Raising a lower bound for paired electrons, a few operators at a time: 10 electrons in 8 orbitals of the molecule CH₃FO (SMILES COF) with its C–O bond stretched to 1.85 Å

The molecule CH₃FO (SMILES COF), with its C–O bond stretched from 1.39 to 1.85 Å. Its heavy atoms lie in the xy plane. Bond lengths in Å: C–H4, C–H6 1.09. We keep 10 electrons in 8 localized RHF/cc-pVDZ orbitals, and freeze the other 16. Filled in the mean field: 1 = σ(C–H4), 2 = σ(C–H6), 3 = p(F), 4 = σ(C–O), 5 = pz(O). Empty: 6 = σ*(C–O), 7 = σ*(C–H4), 8 = σ*(C–H6).

We keep only the states in which every orbital is empty or holds a pair (seniority zero), so that each orbital is a pseudospin. Let b_p remove the pair from orbital p, and n_p = b_p†b_p. Operators on different orbitals commute, b_p b_p = 0 and b_p b_p† = 1 − n_p. Then H = Σ ε_p n_p + Σ_(p<q) [V_pq n_p n_q + K_pq (b_p†b_q + b_q†b_p)], where ε is the energy of a pair, V the repulsion of two pairs and K the exchange integral. It is defined by these rounded values, in millihartree, and any others are zero.
ε1 = −6790, ε2 = −6790, ε3 = −6246, ε4 = −8199, ε5 = −7480, ε6 = −7074, ε7 = −5060, ε8 = −5060
V12 = 1617, V13 = 753, V14 = 1287, V15 = 945, V16 = 1684, V17 = 2241, V18 = 1605, V23 = 753, V24 = 1287, V25 = 945, V26 = 1684, V27 = 1605, V28 = 2241, V34 = 1229, V35 = 1350, V36 = 1017, V37 = 735, V38 = 735, V45 = 2374, V46 = 1844, V47 = 1271, V48 = 1271, V56 = 1773, V57 = 937, V58 = 937, V67 = 1662, V68 = 1662, V78 = 1594
K12 = 16, K14 = 10, K15 = 1, K16 = 29, K17 = 153, K18 = 20, K24 = 10, K25 = 1, K26 = 29, K27 = 20, K28 = 153, K34 = 2, K36 = 5, K45 = 43, K46 = 166, K47 = 9, K48 = 9, K56 = 17, K57 = 2, K58 = 2, K67 = 25, K68 = 25, K78 = 19

E₀ is the lowest energy of this H for 5 pairs. Leaving out states can only raise the energy, so a lower bound for this H is not one for the whole active space. ⟨H⟩ is linear in the moments, the expectation values of normal-ordered products. As H is real, we can take the state to be real, so that a product and its adjoint have the same moment. Minimizing ⟨H⟩ over all values of the moments that meet a chosen set of necessary conditions is a semidefinite program, and gives a lower bound (the moment or sum-of-squares hierarchy, or bootstrap).

The conditions that we impose are:
- Products of occupations have the moments of some probability distribution over determinants with 5 pairs. Any other moment has the box bounds ±0.5.
- The square O†O has ⟨O†O⟩ ≥ 0 for every real combination O of the operators in a chosen basis, so that their moment matrix ⟨A†B⟩ is positive semidefinite. The basis can hold products of b, b† and n on up to two orbitals. The matrix has a block for each change in the number of pairs: b (with nb), b† (with nb†), b†b (with 1, n and nn), bb and b†b†. A moment enters the program when it first appears in H or in a condition, so a larger basis can bring new unknowns. So we test a candidate on the known part of its matrix, leaving out the operators whose products with it are new moments.

This H is small enough to diagonalize, so we do that first. To make a trial state, we take the main kets of the exact lowest state, and optimize and round their amplitudes. This trial state, which we don't normalize, gives an upper bound. Its kets list the orbitals that hold a pair.
ψ = 100|1 2 3 4 5⟩ − 15|1 2 3 5 6⟩ − 9|2 3 4 5 7⟩ − 9|1 3 4 5 8⟩ − 2|1 3 4 5 6⟩ − 2|2 3 4 5 6⟩ + |2 3 5 6 7⟩ + |1 3 5 6 8⟩ + |3 4 5 7 8⟩
Its energy is U ≈ −23017.788, and its correlation energy, counted from its first ket, is 53. The orbitals hold 1.98, 1.98, 2.00, 1.96, 2.00, 0.05, 0.02 and 0.02 electrons, each rounded separately. By the gap we mean U minus the lower bound, and by a gain or loss a rise or fall of the lower bound. We also use E₀ to judge our progress and decide when to stop.

We start with an empty basis. The bound is then −23731.

At each step we look for single operators or small groups that would rule out the current minimizer, and shortlist them, mainly by cheap estimates that use ψ. We try each candidate by solving again, and keep the one that raises the bound most per operator. Those that we show or work through are picked afterwards: the winner, and a sample that favours large gains and violations. Choices are made before rounding, and ties or very near ties are broken arbitrarily. Gains, losses and computed bounds follow from the rounded gaps, so a very small gain or loss shows as zero. Moments, matrix entries, weights and other diagnostics are each rounded from unrounded values, so they can disagree in the last digits, or show as zero when small. Numbers are computed in floating point unless they are called proved. Proved bounds are rounded outwards, and the windows between them come from the printed numbers, as do percentages. By the minimizer we mean the optimal moments, taken near their analytic centre if they aren't unique.

In tables, O combines the new operators, and perhaps some already in the basis, so that its square has a negative average at the minimizer.

Steps 1 to 3, showing only what we keep:
step | gap | add | O | ⟨O†O⟩ | in ψ | gain
1 | 713 | n4, b4†b6 | b4†b6 + 0.4 n4 | −0.24 | 0.062 | 141
2 | 572 | n1, b1†b7 | b1†b7 + 0.4 n1 | −0.24 | 0.10 | 140
3 | 432 | n2, b2†b8 | b2†b8 + 0.4 n2 | −0.24 | 0.10 | 139

The dual solution is a certificate: it writes ⟨H⟩ as the bound plus nonnegative terms, such as weighted squares. A term's slack is its value in ψ, so the slacks add up to the gap and show where the bound, or ψ, falls short. In a tight certificate, an operator's square can therefore have a large weight only if the operator nearly annihilates ψ. A certificate's split into squares isn't unique, so squares that we quote in different places can come from different splits.

Step 4. The gap is 293.4. We try 24 candidates, and show 10.
The off-diagonal moments that lower the minimizer's energy most, relative to ψ, are ⟨b4†b5⟩ = −0.5 (0.00 in ψ; coefficient 86 in ⟨H⟩, counting every term with this moment), ⟨b1†b6⟩ = −0.5 (−0.02 in ψ; coefficient 58 in ⟨H⟩) and ⟨b2†b6⟩ = −0.5 (−0.02 in ψ; coefficient 58 in ⟨H⟩).
add | O | ⟨O†O⟩ | in ψ | gain
b1†b4 | b1†b4 + 0.4 n1 | −0.24 | 0.17 | 9.8
b1†b5 | b1†b5 + 0.4 n1 | −0.23 | 0.17 | 0.9
b1†b6 | b1†b6 + 0.4 n1 | −0.23 | 0.14 | 23.9
b2†b4 | b2†b4 + 0.4 n2 | −0.24 | 0.17 | 9.8
b2†b5 | b2†b5 + 0.4 n2 | −0.23 | 0.17 | 0.9
b4†b2 | b4†b2 + 0.8 n4 − 0.6 n2 | −0.74 | 0.078 | 9.8
b4†b5 | b4†b5 + 0.4 n4 | −0.22 | 0.18 | 30.3
b6, b7, b8 | b6 + b7 + b8 | −3.0 | 0.05 | 68.0
b4†, b5† | b4† + b5† | −1.0 | 0.02 | 43.0
b4†, n4b5† | b4† + n4b5† | −1.0 | 0.02 | 43.0
We keep b4†b5. The new certificate has b4†b5 in the square of b4†b5 + 0.19 n4 + 0.08 b4†b6, with weight 225, and its cross terms with b4†b5 supply all of the coefficient 86 of ⟨b4†b5⟩ in ⟨H⟩.

Step 5. The gap is 263.1. We try 32 candidates, and show 14.
(a) The minimizer has ⟨b6†b7⟩ = −0.5 (0.00 in ψ; coefficient 50 in ⟨H⟩), ⟨b6†b8⟩ = −0.5 (0.00 in ψ; coefficient 50 in ⟨H⟩), ⟨b7†b8⟩ = −0.5 (0.00 in ψ; coefficient 38 in ⟨H⟩), ⟨n6⟩ = 0.03, ⟨n7⟩ = 0.01 and ⟨n8⟩ = 0.01. For O = b6 + b7 + b8,
⟨O†O⟩ = ⟨n6⟩ + ⟨n7⟩ + ⟨n8⟩ + 2⟨b6†b7⟩ + 2⟨b6†b8⟩ + 2⟨b7†b8⟩ = 0.03 + 0.01 + 0.01 − 1.00 − 1.00 − 1.00 = −2.95, against 0.05 in ψ.
Adding b6, b7 and b8 would constrain ⟨b6†b7⟩, ⟨b6†b8⟩ and ⟨b7†b8⟩, whose box-bound terms have slack 25 + 25 + 19 = 69. They gain 67.7.
(b) The minimizer has ⟨b1†b6⟩ = −0.5 (−0.02 in ψ; coefficient 58 in ⟨H⟩), ⟨n1⟩ = 0.99 and ⟨n1n6⟩ = 0.02. For O = b1†b6 + 0.4 n1,
⟨O†O⟩ = [⟨n6⟩ − ⟨n1n6⟩] + 0.16⟨n1⟩ + 0.8⟨b1†b6⟩ = 0.01 + 0.16 − 0.40 = −0.23, against 0.14 in ψ.
Adding b1†b6 would bring in 6 new moments, and constrain ⟨b1†b6⟩ and ⟨b6†b7⟩, whose box-bound terms have slack 28 + 25 = 53. It gains 23.8.
(c) The minimizer has ⟨b1†b8⟩ = −0.5 (0.00 in ψ; coefficient 40 in ⟨H⟩). For O = b6 + b8 + 0.6 b1,
⟨O†O⟩ = ⟨n6⟩ + ⟨n8⟩ + 0.36⟨n1⟩ + 2⟨b6†b8⟩ + 1.2⟨b1†b6⟩ + 1.2⟨b1†b8⟩ = 0.03 + 0.01 + 0.36 − 1.00 − 0.60 − 0.60 = −1.80, against 0.37 in ψ.
Adding b1, b6 and b8 would constrain ⟨b1†b6⟩, ⟨b6†b8⟩ and ⟨b1†b8⟩, whose box-bound terms have slack 28 + 25 + 20 = 73. They gain 60.4.
Gains from other candidates: b1†b2 → 15.6; b1†b4 → 9.7; b2†b1 → 15.6; b2†b4 → 9.7; b4†b3 → 1.6; b4†b8 → 8.2; b5†b6 → 17.0; b2, b6 and b8 → 44.1; b6 and b8 → 24.2; b1†, b2† and b5† → 17.7; n6b7† and n7b6† → 24.2.
We keep b1†b6. The new certificate has b1†b6 in the square of b1†b6 + 0.12 n1 + 0.1 b1†b7, with weight 252, and its cross terms with b1†b6 supply all of the coefficient 58 of ⟨b1†b6⟩ in ⟨H⟩.

Step 6. The gap is 239.3. We try 30 candidates, and show 8.
Terms with most slack, taking at most one from each block: 58(0.5 + ⟨b2†b6⟩) has 28; 50(0.5 + ⟨b6†b8⟩) has 25; 50(0.5 + ⟨n1b6†b7⟩) has 25.
The minimizer has ⟨b4†b8⟩ = −0.5 (0.00 in ψ; coefficient 18 in ⟨H⟩), ⟨n4⟩ = 0.97, ⟨n8⟩ = 0.01 and ⟨n4n8⟩ = 0. For O = b4†b8 + 0.4 n4,
⟨O†O⟩ = [⟨n8⟩ − ⟨n4n8⟩] + 0.16⟨n4⟩ + 0.8⟨b4†b8⟩ = 0.01 + 0.16 − 0.40 = −0.23, against 0.16 in ψ.
Adding b4†b8 would bring in 7 new moments, and constrain ⟨b6†b8⟩, ⟨b4†b8⟩ and ⟨b5†b8⟩, whose box-bound terms have slack 25 + 9 + 2 = 36. It gains 8.3.
Other candidates:
add | O | ⟨O†O⟩ | in ψ | gain
b1†b4 | b1†b4 + 0.8 n1 − 0.5 n4 | −0.70 | 0.12 | 10.0
b2†b1 | b2†b1 + 0.8 n2 − 0.5 n1 | −0.69 | 0.10 | 15.7
b2†b4 | b2†b4 + 0.4 n2 | −0.24 | 0.17 | 9.8
b2†b6 | b2†b6 + 0.4 n2 | −0.23 | 0.14 | 23.9
b6†b7 | b6†b7 + 0.4 n1 | −0.24 | 0.17 | 25.0
b7†b6 | b7†b6 + 0.4 n1 | −0.22 | 0.18 | 24.2
b2, b6, b8 | b6 + 0.9 b8 + 0.4 b2 | −1.2 | 0.11 | 44.1
We keep b6†b7.

Step 7. The gap is 214.3. We try 30 candidates, and show 8.
(a) The minimizer has ⟨b6†b8⟩ = −0.5 (0.00 in ψ; coefficient 50 in ⟨H⟩), ⟨b2†b6⟩ = −0.5 (−0.02 in ψ; coefficient 58 in ⟨H⟩), ⟨n2⟩ = 0.99, ⟨n6⟩ = 0.03, ⟨n8⟩ = 0.01 and ⟨b2†b8⟩ = −0.09. For O = b6 + 0.9 b8 + 0.4 b2,
⟨O†O⟩ = ⟨n6⟩ + 0.81⟨n8⟩ + 0.16⟨n2⟩ + 1.8⟨b6†b8⟩ + 0.8⟨b2†b6⟩ + 0.72⟨b2†b8⟩ = 0.03 + 0.01 + 0.16 − 0.90 − 0.40 − 0.06 = −1.16, against 0.11 in ψ.
Adding b2, b6 and b8 would constrain ⟨b2†b6⟩ and ⟨b6†b8⟩, whose box-bound terms have slack 28 + 25 = 53. They gain 44.1.
(b) The minimizer has ⟨b1†b4⟩ = −0.5 (0.00 in ψ; coefficient 20 in ⟨H⟩), ⟨n1⟩ = 0.99, ⟨n4⟩ = 0.97 and ⟨n1n4⟩ = 0.97. For O = b1†b4 + 0.8 n1 − 0.5 n4,
⟨O†O⟩ = [⟨n4⟩ − ⟨n1n4⟩] + 0.64⟨n1⟩ + 0.25⟨n4⟩ + 1.6⟨b1†b4⟩ − 0.8⟨n1n4⟩ = 0.00 + 0.63 + 0.24 − 0.80 − 0.78 = −0.71, against 0.12 in ψ.
Adding b1†b4 would bring in 4 new moments, and constrain ⟨b1†b4⟩ and ⟨b4†b7⟩, whose box-bound terms have slack 10 + 9 = 19. It gains 10.0.
(c) The minimizer has ⟨b1†b2⟩ = −0.5 (0.00 in ψ; coefficient 32 in ⟨H⟩) and ⟨n1n2⟩ = 0.98. For O = b2†b1 + 0.4 n2,
⟨O†O⟩ = [⟨n1⟩ − ⟨n1n2⟩] + 0.16⟨n2⟩ + 0.8⟨b1†b2⟩ = 0.01 + 0.16 − 0.40 = −0.23, against 0.17 in ψ.
Adding b2†b1 would bring in 5 new moments, and constrain ⟨b1†b8⟩ and ⟨b1†b2⟩, whose box-bound terms have slack 20 + 16 = 36. It gains 15.7.
Gains from other candidates: b1†b5 → 0.9; b2†b6 → 23.9; b2†b6 and b2†b7 → 40.1; b5†b4 → 11.4; b6 and b8 → 24.2.
We keep b2†b6. The new certificate has b2†b6 in the square of b2†b6 + 0.12 n2 + 0.1 b2†b8, with weight 252, and its cross terms with b2†b6 supply all of the coefficient 58 of ⟨b2†b6⟩ in ⟨H⟩.

Step 8. The gap is 190.4. We try 31 candidates, and show 10.
Off the diagonal, the energy is lowered most by ⟨b6†b8⟩ = −0.49 (0.00 in ψ; coefficient 50 in ⟨H⟩), ⟨b1†b8⟩ = −0.5 (0.00 in ψ; coefficient 40 in ⟨H⟩), ⟨b2†b7⟩ = −0.5 (0.00 in ψ; coefficient 40 in ⟨H⟩) and ⟨b7†b8⟩ = −0.5 (0.00 in ψ; coefficient 38 in ⟨H⟩).
The minimizer has ⟨b2†b7⟩ = −0.5 (0.00 in ψ; coefficient 40 in ⟨H⟩), ⟨n2⟩ = 0.99, ⟨n7⟩ = 0.01 and ⟨n2n7⟩ = 0.01. For O = b2†b7 + 0.4 n2,
⟨O†O⟩ = [⟨n7⟩ − ⟨n2n7⟩] + 0.16⟨n2⟩ + 0.8⟨b2†b7⟩ = 0.00 + 0.16 − 0.40 = −0.24, against 0.16 in ψ.
Adding b2†b7 would bring in 8 new moments, and constrain ⟨b2†b7⟩ and ⟨b7†b8⟩, whose box-bound terms have slack 20 + 19 = 39. It gains 16.2.
Other candidates:
add | O | ⟨O†O⟩ | in ψ | gain
b1†b2 | b1†b2 + 0.8 n1 − 0.5 n2 | −0.69 | 0.10 | 15.7
b1†b4 | b1†b4 + 0.8 n1 − 0.5 n4 | −0.70 | 0.12 | 10.0
b2†b4 | b2†b4 + 0.8 n2 − 0.5 n4 | −0.70 | 0.12 | 10.0
b4†b2 | b4†b2 + 0.8 n4 − 0.6 n2 | −0.73 | 0.078 | 10.0
b6†b8 | b6†b8 + 0.4 n2 | −0.24 | 0.17 | 25.0
b8†b6 | b8†b6 + 0.4 n2 | −0.22 | 0.18 | 24.1
n2b6, n2b8 | n2b6 + n2b8 | −1.0 | 0.02 | 25.0
b2b6, b2b8 | b2b6 + b2b8 | −1.0 | 0.02 | 25.0
b1†b6†, b2†b6†, b4†b6† | b1†b6† + b2†b6† + b4†b6† | −3.1 | 0.02 | 37.0
We keep b6†b8. The new certificate has b6†b8 in the square of b6†b8 + 0.99 b2†b6 + 0.1 n2 + 0.03 b6†b7, with weight 241, and its cross terms with b6†b8 supply 13 of the coefficient 38 of ⟨b7†b8⟩ in ⟨H⟩.

Step 9. The gap is 165.4. We try 30 candidates, and show 9.
Terms with most slack: 40(0.5 + ⟨b1†b8⟩) has 20; 40(0.5 + ⟨b2†b7⟩) has 20; 34(0.5 + ⟨n4b5†b6⟩) has 17.
(a) The minimizer has ⟨b1†b2⟩ = −0.5 (0.00 in ψ; coefficient 32 in ⟨H⟩), ⟨n1⟩ = 0.99, ⟨n2⟩ = 0.99 and ⟨n1n2⟩ = 0.98. For O = b1†b2 + 0.8 n1 − 0.5 n2,
⟨O†O⟩ = [⟨n2⟩ − ⟨n1n2⟩] + 0.64⟨n1⟩ + 0.25⟨n2⟩ + 1.6⟨b1†b2⟩ − 0.8⟨n1n2⟩ = 0.01 + 0.63 + 0.25 − 0.80 − 0.78 = −0.69, against 0.10 in ψ.
Adding b1†b2 would bring in 5 new moments, and constrain ⟨b2†b7⟩ and ⟨b1†b2⟩, whose box-bound terms have slack 20 + 16 = 36. It gains 18.1.
(b) The minimizer has ⟨n4b5†b6⟩ = −0.5 (0.00 in ψ; coefficient 0 in ⟨H⟩), ⟨n4⟩ = 0.97, ⟨n6⟩ = 0.03 and ⟨n5n6⟩ = 0.03. For O = b5†b6 + 0.4 n4,
⟨O†O⟩ = [⟨n6⟩ − ⟨n5n6⟩] + 0.16⟨n4⟩ + 0.8⟨n4b5†b6⟩ = 0.00 + 0.16 − 0.40 = −0.24, against 0.16 in ψ.
Adding b5†b6 would bring in 7 new moments, and constrain ⟨n4b5†b6⟩, whose box-bound term has slack 17. It gains 17.0.
(c) The minimizer has ⟨b1†b4⟩ = −0.5 (0.00 in ψ; coefficient 20 in ⟨H⟩) and ⟨b2†b4⟩ = −0.5 (0.00 in ψ; coefficient 20 in ⟨H⟩). For A = b1†b6†, B = b2†b6† and C = b4†b6†,
⟨A†A⟩ = 1 − ⟨n1⟩ − ⟨n6⟩ + ⟨n1n6⟩ = 0
⟨A†B⟩ = ⟨b1†b2⟩ − ⟨n6b1†b2⟩ = −0.51, ⟨B†B⟩ = 1 − ⟨n2⟩ − ⟨n6⟩ + ⟨n2n6⟩ = 0
⟨A†C⟩ = ⟨b1†b4⟩ − ⟨n6b1†b4⟩ = −0.52, ⟨B†C⟩ = ⟨b2†b4⟩ − ⟨n6b2†b4⟩ = −0.52, ⟨C†C⟩ = 1 − ⟨n4⟩ − ⟨n6⟩ + ⟨n4n6⟩ = 0
So O = A + B + C has ⟨O†O⟩ = −3.1, against 0.02 in ψ.
Adding b1†b6†, b2†b6† and b4†b6† would constrain ⟨b1†b2⟩, ⟨b1†b4⟩ and ⟨b2†b4⟩, whose box-bound terms have slack 16 + 10 + 10 = 36. They gain 37.0.
Gains from other candidates: b1†b4 → 10.0; b2†b1 → 18.1; b2†b4 → 10.0; b2†b7 → 16.2; n3n5 → 10.9; n4n5 → 12.7.
We keep b1†b2. The new certificate has b1†b2 in the square of b6†b8 + 0.73 b2†b6 − 0.67 b1†b2 − 0.08 n1 + …, with weight 300, and its cross terms with b1†b2 supply all of the coefficient 32 of ⟨b1†b2⟩ in ⟨H⟩.

Step 10. The gap is 147.3. We try 30 candidates, and show 14.
(a) The minimizer has ⟨b1†b8⟩ = −0.5 (0.00 in ψ; coefficient 40 in ⟨H⟩), ⟨n1⟩ = 0.99, ⟨n8⟩ = 0.01 and ⟨n1n8⟩ = 0.01. For O = b1†b8 + 0.4 n1,
⟨O†O⟩ = [⟨n8⟩ − ⟨n1n8⟩] + 0.16⟨n1⟩ + 0.8⟨b1†b8⟩ = 0.00 + 0.16 − 0.40 = −0.24, against 0.16 in ψ.
Adding b1†b8 would bring in 9 new moments, and constrain ⟨b1†b8⟩, whose box-bound term has slack 20. It gains 18.5.
(b) The minimizer has ⟨b1†b4⟩ = −0.5 (0.00 in ψ; coefficient 20 in ⟨H⟩), ⟨n4⟩ = 0.97 and ⟨n1n4⟩ = 0.97. For O = b1†b4 + 0.8 n1 − 0.5 n4,
⟨O†O⟩ = [⟨n4⟩ − ⟨n1n4⟩] + 0.64⟨n1⟩ + 0.25⟨n4⟩ + 1.6⟨b1†b4⟩ − 0.8⟨n1n4⟩ = 0.00 + 0.63 + 0.24 − 0.80 − 0.78 = −0.71, against 0.12 in ψ.
Adding b1†b4 would bring in 6 new moments, and constrain ⟨b1†b4⟩, ⟨b2†b4⟩ and ⟨b4†b7⟩, whose box-bound terms have slack 10 + 10 + 9 = 29. It gains 9.9.
(c) The minimizer has ⟨b2†b4⟩ = −0.5 (0.00 in ψ; coefficient 20 in ⟨H⟩), ⟨n2⟩ = 0.99 and ⟨n2n4⟩ = 0.96. For O = b4†b2 + 0.8 n4 − 0.6 n2,
⟨O†O⟩ = [⟨n2⟩ − ⟨n2n4⟩] + 0.64⟨n4⟩ + 0.36⟨n2⟩ + 1.6⟨b2†b4⟩ − 0.96⟨n2n4⟩ = 0.03 + 0.62 + 0.36 − 0.80 − 0.92 = −0.71, against 0.078 in ψ.
Adding b4†b2 would bring in 6 new moments, and constrain ⟨b2†b4⟩ and ⟨b2†b5⟩, whose box-bound terms have slack 10 + 1 = 11. It gains 11.3.
Gains from other candidates: b2†b4 → 9.9; b2†b5 → 0.9; b2†b7 → 18.3; b4†b1 → 11.6; b4†b7 → 8.1; b4†b8 → 7.9; b5†b6 → 17.0; n1n5 → 11.0; n6b7 and n6b8 → 18.7; n6b7† and n7b8† → 18.4; b6b7 and b6b8 → 18.7.
We keep b1†b8.

Step 11. The gap is 128.8. We try 30 candidates, and show 10.
(a) The minimizer has ⟨n1b7†b8⟩ = −0.5 (0.00 in ψ; coefficient 0 in ⟨H⟩), ⟨n1⟩ = 0.99, ⟨n8⟩ = 0.01 and ⟨n7n8⟩ = 0.01. For O = b7†b8 + 0.4 n1,
⟨O†O⟩ = [⟨n8⟩ − ⟨n7n8⟩] + 0.16⟨n1⟩ + 0.8⟨n1b7†b8⟩ = 0.00 + 0.16 − 0.40 = −0.24, against 0.17 in ψ.
Adding b7†b8 would bring in 8 new moments, and constrain ⟨n1b7†b8⟩, whose box-bound term has slack 19. It gains 20.5.
(b) The minimizer has ⟨n1n7⟩ = 0 and ⟨n1n8⟩ = 0.00. For O = b1b7 + b1b8,
⟨O†O⟩ = ⟨n1n7⟩ + ⟨n1n8⟩ + 2⟨n1b7†b8⟩ = 0.00 + 0.00 − 1.00 = −1.00, against 0.01 in ψ.
Adding b1b7 and b1b8 would constrain ⟨n1b7†b8⟩, whose box-bound term has slack 19. They gain 19.0.
Gains from other candidates: b1†b4 → 9.9; b2†b4 → 10.0; b2†b7 → 16.3; b5†b6 → 17.0; b6†b5 → 6.6; b7†b8 and n1n7 → 20.8; b2, b7 and n1b8 → 36.5; n1b7 and n1b8 → 19.0.
We keep b7†b8. The new certificate has b7†b8 in the square of b7†b8 − 0.96 b1†b2 + 0.21 b1†b7 + 0.09 b1†b6 + …, with weight 450.

Step 12. The gap is 108.3. We try 31 candidates, and show 10.
Terms with most slack: 40(0.5 + ⟨b2†b7⟩) has 20; 34(0.5 + ⟨n4b5†b6⟩) has 17.
(a) The minimizer has ⟨b2†b7⟩ = −0.5 (0.00 in ψ; coefficient 40 in ⟨H⟩), ⟨n2⟩ = 0.99, ⟨n7⟩ = 0.01 and ⟨n2n7⟩ = 0.01. For O = b2†b7 + 0.4 n2,
⟨O†O⟩ = [⟨n7⟩ − ⟨n2n7⟩] + 0.16⟨n2⟩ + 0.8⟨b2†b7⟩ = 0.00 + 0.16 − 0.40 = −0.24, against 0.16 in ψ.
Adding b2†b7 would bring in 6 new moments, and constrain ⟨b2†b7⟩, whose box-bound term has slack 20. It gains 19.6.
(b) The minimizer has ⟨b1†b4⟩ = −0.5 (0.00 in ψ; coefficient 20 in ⟨H⟩), ⟨n1⟩ = 0.99, ⟨n4⟩ = 0.97 and ⟨n1n4⟩ = 0.97. For O = n1b4† + n4b1†,
⟨O†O⟩ = [⟨n1⟩ − ⟨n1n4⟩] + [⟨n4⟩ − ⟨n1n4⟩] + 2⟨b1†b4⟩ = 0.02 + 0.00 − 1.00 = −0.98, against 0.04 in ψ.
Adding n1b4† and n4b1† would constrain ⟨b1†b4⟩, whose box-bound term has slack 10. They gain 9.8.
Gains from other candidates: b1†b4 → 10.1; b2†b4 → 9.9; b4†b2 → 11.1; b5†b4 → 11.3; b7†b2 → 16.1; n1n5 → 11.0; b1†b6† and b4†b6† → 10.3; b2†b6† and b4†b6† → 10.2.
We keep b2†b7.

Step 13. The gap is 88.7. We try 32 candidates, and show 11.
(a) The minimizer has ⟨n4b5†b6⟩ = −0.5 (0.00 in ψ; coefficient 0 in ⟨H⟩), ⟨n4⟩ = 0.97, ⟨n6⟩ = 0.03 and ⟨n5n6⟩ = 0.03. For O = b5†b6 + 0.4 n4,
⟨O†O⟩ = [⟨n6⟩ − ⟨n5n6⟩] + 0.16⟨n4⟩ + 0.8⟨n4b5†b6⟩ = 0.00 + 0.16 − 0.40 = −0.24, against 0.16 in ψ.
Adding b5†b6 would bring in 11 new moments, and constrain ⟨n4b5†b6⟩, whose box-bound term has slack 17. It gains 17.0.
(b) The minimizer has ⟨n2b4†b5⟩ = −0.17 (0.00 in ψ; coefficient 0 in ⟨H⟩), ⟨n2⟩ = 0.99, ⟨n5⟩ = 1, ⟨n2n5⟩ = 0.99 and ⟨n4n5⟩ = 0.97. For O = b4†b5 + 0.8 n2 − 0.7 n2n5,
⟨O†O⟩ = [⟨n5⟩ − ⟨n4n5⟩] + 0.64⟨n2⟩ + 0.49⟨n2n5⟩ + 1.6⟨n2b4†b5⟩ − 1.12⟨n2n5⟩ = 0.03 + 0.63 + 0.49 − 0.27 − 1.11 = −0.23, against 0.032 in ψ.
Adding n2n5 would bring in 10 new moments. It gains 10.9.
(c) The minimizer has ⟨b1†b4⟩ = −0.5 (0.00 in ψ; coefficient 20 in ⟨H⟩), ⟨n1⟩ = 0.99 and ⟨n1n4⟩ = 0.96. For O = b1†b4 + 0.8 n1 − 0.5 n4,
⟨O†O⟩ = [⟨n4⟩ − ⟨n1n4⟩] + 0.64⟨n1⟩ + 0.25⟨n4⟩ + 1.6⟨b1†b4⟩ − 0.8⟨n1n4⟩ = 0.01 + 0.63 + 0.24 − 0.80 − 0.77 = −0.69, against 0.12 in ψ.
Adding b1†b4 would bring in 9 new moments, and constrain ⟨b1†b4⟩, ⟨b2†b4⟩, ⟨b4†b7⟩ and ⟨b4†b8⟩, whose box-bound terms have slack 10 + 10 + 9 + 9 = 38. It gains 9.9.
Gains from other candidates: b2†b4 → 9.9; b2†b5 → 0.8; b4†b7 → 8.5; b5†b4 and b6†b4 → 30.6; n1n5 → 10.9; n1b4† and n4b1† → 9.7; n2b4† and n4b2† → 9.7; b1†b6† and b4†b6† → 10.2.
We keep b5†b6.

Step 14. The gap is 71.7. We try 31 candidates, and show 12.
Terms with most slack: the square of b4†b5 + 0.56 b4†b6 + 0.42 b5†b6 + 0.42 b2†b8 + … with weight 180 has 14; 20(0.5 + ⟨b1†b4⟩) has 10; 20(0.5 + ⟨b2†b4⟩) has 10.
(a) The minimizer has ⟨n2b4†b5⟩ = −0.17 (0.00 in ψ; coefficient 0 in ⟨H⟩), ⟨n2⟩ = 0.99, ⟨n5⟩ = 1, ⟨n2n5⟩ = 0.99 and ⟨n4n5⟩ = 0.97. For O = b4†b5 + 0.8 n2 − 0.7 n5,
⟨O†O⟩ = [⟨n5⟩ − ⟨n4n5⟩] + 0.64⟨n2⟩ + 0.49⟨n5⟩ + 1.6⟨n2b4†b5⟩ − 1.12⟨n2n5⟩ = 0.03 + 0.63 + 0.49 − 0.27 − 1.11 = −0.23, against 0.036 in ψ.
Adding n5 would bring in 11 new moments. It gains 11.4.
(b) The minimizer has ⟨b2†b4⟩ = −0.5 (0.00 in ψ; coefficient 20 in ⟨H⟩), ⟨n4⟩ = 0.97 and ⟨n2n4⟩ = 0.96. For O = b4†b2 + 0.8 n4 − 0.6 n2,
⟨O†O⟩ = [⟨n2⟩ − ⟨n2n4⟩] + 0.64⟨n4⟩ + 0.36⟨n2⟩ + 1.6⟨b2†b4⟩ − 0.96⟨n2n4⟩ = 0.03 + 0.62 + 0.36 − 0.80 − 0.92 = −0.71, against 0.078 in ψ.
Adding b4†b2 would bring in 7 new moments, and constrain ⟨b2†b4⟩ and ⟨b2†b5⟩, whose box-bound terms have slack 10 + 1 = 11. It gains 12.9.
(c) The minimizer has ⟨b4†b8⟩ = −0.5 (0.00 in ψ; coefficient 18 in ⟨H⟩) and ⟨n8⟩ = 0.01. For O = b8 + 0.4 b4,
⟨O†O⟩ = ⟨n8⟩ + 0.16⟨n4⟩ + 0.8⟨b4†b8⟩ = 0.01 + 0.16 − 0.40 = −0.23, against 0.16 in ψ.
Adding b4 and b8 would constrain ⟨b4†b8⟩, whose box-bound term has slack 9. They gain 7.1.
Gains from other candidates: b1†b4 → 9.9; b1†b5 → 5.9; b2†b4 → 9.9; b4†b1 → 12.6; b4†b3 → 1.6; b4†b7 → 8.5; b5†b4 → 10.9; n3n5 → 10.8; n2b4† and n4b2† → 9.7.
We keep b4†b2.

Step 15. The gap is 58.8. We try 30 candidates, and show 10.
Off the diagonal, the energy is lowered most by ⟨b4†b5⟩ = −0.17 (0.00 in ψ; coefficient 86 in ⟨H⟩), ⟨b1†b4⟩ = −0.5 (0.00 in ψ; coefficient 20 in ⟨H⟩), ⟨b4†b7⟩ = −0.5 (0.00 in ψ; coefficient 18 in ⟨H⟩) and ⟨b4†b8⟩ = −0.5 (0.00 in ψ; coefficient 18 in ⟨H⟩).
add | O | ⟨O†O⟩ | in ψ | gain
1 | b5†b6 + 0.6 n2 − 0.6 | −0.032 | 0.0030 | 8.9
b1†b4 | b1†b4 + 0.8 n1 − 0.6 n2 | −0.77 | 0.057 | 10.2
b4†b1 | b4†b1 + 0.8 n4 − 0.6 n2 | −0.74 | 0.075 | 13.4
b4†b3 | b4†b3 + 0.4 n4 | −0.21 | 0.18 | 1.6
b5†b2 | b5†b2 + 0.7 n4 − 0.5 n2 | −0.65 | 0.048 | 10.6
n4n5 | b4†b5 + 0.8 n4 − 0.7 n4n5 | −0.24 | 0.032 | 11.1
b4, b8 | b8 + 0.4 b4 | −0.24 | 0.16 | 7.2
n1b4†, n4b1† | n1b4† + n4b1† | −1.0 | 0.04 | 9.8
b1†b2†, b2†b4† | b1†b2† + b2†b4† | −1.0 | <0.01 | 10.3
b1†b6†, b4†b6†, b5†b6† | b1†b6† + 0.8 b4†b6† + 0.8 b5†b6† | −1.8 | 0.01 | 22.7
We keep b4†b1.

Step 16. The gap is 45.4. We try 30 candidates, and show 7.
Terms with most slack: the square of b4†b5 + 0.57 b2†b6 + 0.54 b1†b6 + 0.49 b4†b6 + … with weight 195 has 12; 18(0.5 + ⟨b4†b7⟩) has 9; 18(0.5 + ⟨b4†b8⟩) has 9.
add | O | ⟨O†O⟩ | in ψ | gain
b4†b7 | b4†b7 + 0.4 n4 | −0.24 | 0.16 | 9.1
b5†b1 | b5†b1 + 0.7 n4 − 0.5 n1 | −0.65 | 0.048 | 9.8
b5†b2 | b5†b2 + 0.7 n4 − 0.5 n2 | −0.65 | 0.048 | 10.0
n4n5 | b4†b5 + 0.8 n4 − 0.7 n4n5 | −0.23 | 0.032 | 10.2
n4n6 | n4n6 + 0.9 b6†b7 − 0.4 b4†b1 | −0.016 | 0.0020 | 0.6
b4, b7, b8 | b7 + b8 + 0.7 b4 | −0.91 | 0.49 | 15.2
n4b7†, n7b4† | n7b4† + 0.4 n4b7† | −0.25 | 0.16 | 8.5
We keep n4n5. To see why n4n5 and n4 go together, note that n4n5|1 2 3 4 5⟩ = n4|1 2 3 4 5⟩. So this ket of ψ is annihilated by n4n5 − n4. Its square averages to 0 in ψ, against 1.0 for n4n5 alone. The new certificate has n4n5 in the square of n4n5 − 0.96 n4 − 0.2 b4†b5 − 0.18 b5†b6 + …, with weight 199.

Step 17. The gap is 35.2. We try 30 candidates, and show 9.
Off the diagonal, the energy is lowered most by ⟨b4†b7⟩ = −0.5 (0.00 in ψ; coefficient 18 in ⟨H⟩), ⟨b4†b8⟩ = −0.5 (0.00 in ψ; coefficient 18 in ⟨H⟩) and ⟨b3†b6⟩ = −0.5 (0.00 in ψ; coefficient 10 in ⟨H⟩).
add | O | ⟨O†O⟩ | in ψ | gain
b1†b5 | b1†b5 + 0.8 n4 − 0.6 n4n5 | −0.75 | 0.047 | 1.0
b2†b5 | b2†b5 + 0.8 n4 − 0.6 n4n5 | −0.75 | 0.047 | 1.0
b4†b3 | b4†b3 + 0.4 n4 | −0.22 | 0.18 | 1.6
b4†b7 | b4†b7 + 0.4 n4 | −0.24 | 0.16 | 9.6
b4†b7, b4†b8 | b4†b7 + b4†b8 + 0.7 n4 | −0.90 | 0.48 | 18.4
b4†b8 | b4†b8 + 0.4 n4 | −0.24 | 0.16 | 8.7
b5†b2 | b5†b2 + 0.8 n4n5 − 0.5 n2 | −0.70 | 0.10 | 1.2
n4b8†, n8b4† | n8b4† + 0.4 n4b8† | −0.24 | 0.16 | 8.4
b1†b6†, b5†b6† | b1†b6† + b5†b6† | −1.0 | 0.01 | 1.0
We keep b4†b7.

Steps 18 to 22, showing only what we keep:
step | gap | add | O | ⟨O†O⟩ | in ψ | gain
18 | 25.60 | b4†b8 | b4†b8 + 0.4 n4 | −0.24 | 0.16 | 8.79
19 | 16.81 | b5†b8 | b5†b8 + 0.4 n4n5 | −0.24 | 0.16 | 1.99
20 | 14.82 | b7†b5 | n4 − 0.9 n4n5 + 0.5 b7†b5 | −0.24 | 0.26 | 1.99
21 | 12.83 | b3, b4, b6 | b6 + 0.5 b3 + 0.3 b4 | −0.38 | 0.27 | 5.36
22 | 7.47 | n4n6 | n4n6 + 0.9 b6†b7 − 0.5 b4†b1 | −0.018 | 0.0011 | 1.64

With 27 operators added, the bound is −23023.62 and the gap is 5.83. We stop here to keep the program small.

Gains from completing one block: b†b → 5.32; b → 5.31; b† → 5.32; bb → 3.21; b†b† → 3.80.
Putting every allowed operator into the basis would leave a gap of 0.511.

To see which of the first 18 choices still matter, we take each out of the final basis in turn:
operators | gain when added | loss if removed now
n4, b4†b6 | 141 | 111.4
n1, b1†b7 | 140 | 139.4
n2, b2†b8 | 139 | 140.1
b4†b5 | 30.3 | 63.3
b1†b6 | 23.8 | 28.3
b6†b7 | 25.0 | 26.7
b2†b6 | 23.9 | 28.2
b6†b8 | 25.0 | 27.0
b1†b2 | 18.1 | 21.28
b1†b8 | 18.5 | 19.81
b7†b8 | 20.5 | 23.04
b2†b7 | 19.6 | 19.83
b5†b6 | 17.0 | 16.42
b4†b2 | 12.9 | 13.98
b4†b1 | 13.4 | 14.15
n4n5 | 10.2 | 8.46
b4†b7 | 9.6 | 11.80
b4†b8 | 8.79 | 11.15

A cheaper search takes the candidate with the highest score per operator at each step, without trying the others. Let −v be the lowest eigenvalue that the candidate's block would have at the minimizer, and s the average in ψ of that eigenvector's square. From the same start, each score picks up to 13 operators, and stops sooner if it finds no candidate that fits. These are its picks, and the gap after each:
By the violation v: b6, b7 and b8 → 644; b1 → 457; b5 → 436; b2 → 243.5; b4 → 72.4; b1†, b2† and b4† → 52.3; b5† → 11.76; b3† → 9.76; b6† → 1.439.
By the relative violation v/(v + s): b1† and b5† → 712; n5b2† → 711; n1b2† → 695; b4† → 642; b3† → 640; n4b2† → 630; n4b6† → 489; n5b6† → 472; n3b6† → 467; b6† → 438; n6b2† → 410; n1b7† → 275.4.
By their product v²/(v + s): b1†, b4† and b5† → 659; b2† → 632; b3† → 630; b6† → 410; b7† and b8† → 60.7; b6, b7 and b8 → 5.56; n7b1† → 4.00; n8b2† → 1.985.
The search above left 128.8 after 13 operators.

The sum-of-squares certificate for the conditions that we chose, rounded to rational numbers and verified in exact arithmetic, proves E₀ ≥ −23023.62. These are some of its main squares:
weight | operator | slack
811 | n4n6 − 0.54 b4†b6 − 0.39 n4 − 0.35 b5†b6 + … | 0.2
715 | b1†b7 + 0.77 b2†b8 + 0.36 b4†b6 + 0.16 n1 + … | 0.1
555 | b1†b2 − 0.99 b7†b8 − 0.58 b2†b6 − 0.54 b6†b7 + … | 0.3
525 | b6†b8 − 0.64 b2†b7 − 0.62 b4†b2 − 0.38 b1†b6 + … | 0.3
401 | b4†b8 + 0.15 b4†b2 + 0.09 b4†b6 − 0.08 b4†b7 + … | 0.1
100 | b6 + 0.17 b4 + 0.05 b3 | 0.4
Note that b1†b7|2 3 4 5 7⟩ = n1|1 2 3 4 5⟩. These kets have amplitudes −9 and 100 in ψ, so they cancel in b1†b7 + 0.09 n1. Its square averages to 0.000019 in ψ, against 0.0080 for b1†b7 alone.
Note that b6|1 2 3 5 6⟩ = b4|1 2 3 4 5⟩. These kets have amplitudes −15 and 100 in ψ, so they cancel in b6 + 0.15 b4. Its square averages to 0.00081 in ψ, against 0.023 for b6 alone.

With the trial state, we have proved −23023.62 ≤ E₀ ≤ −23017.78, a window of 5.84, or 11% of ψ's correlation energy. Our earlier diagonalization gave E₀ ≈ −23018.30, so the lower bound is off by 5.32 and the upper by 0.52.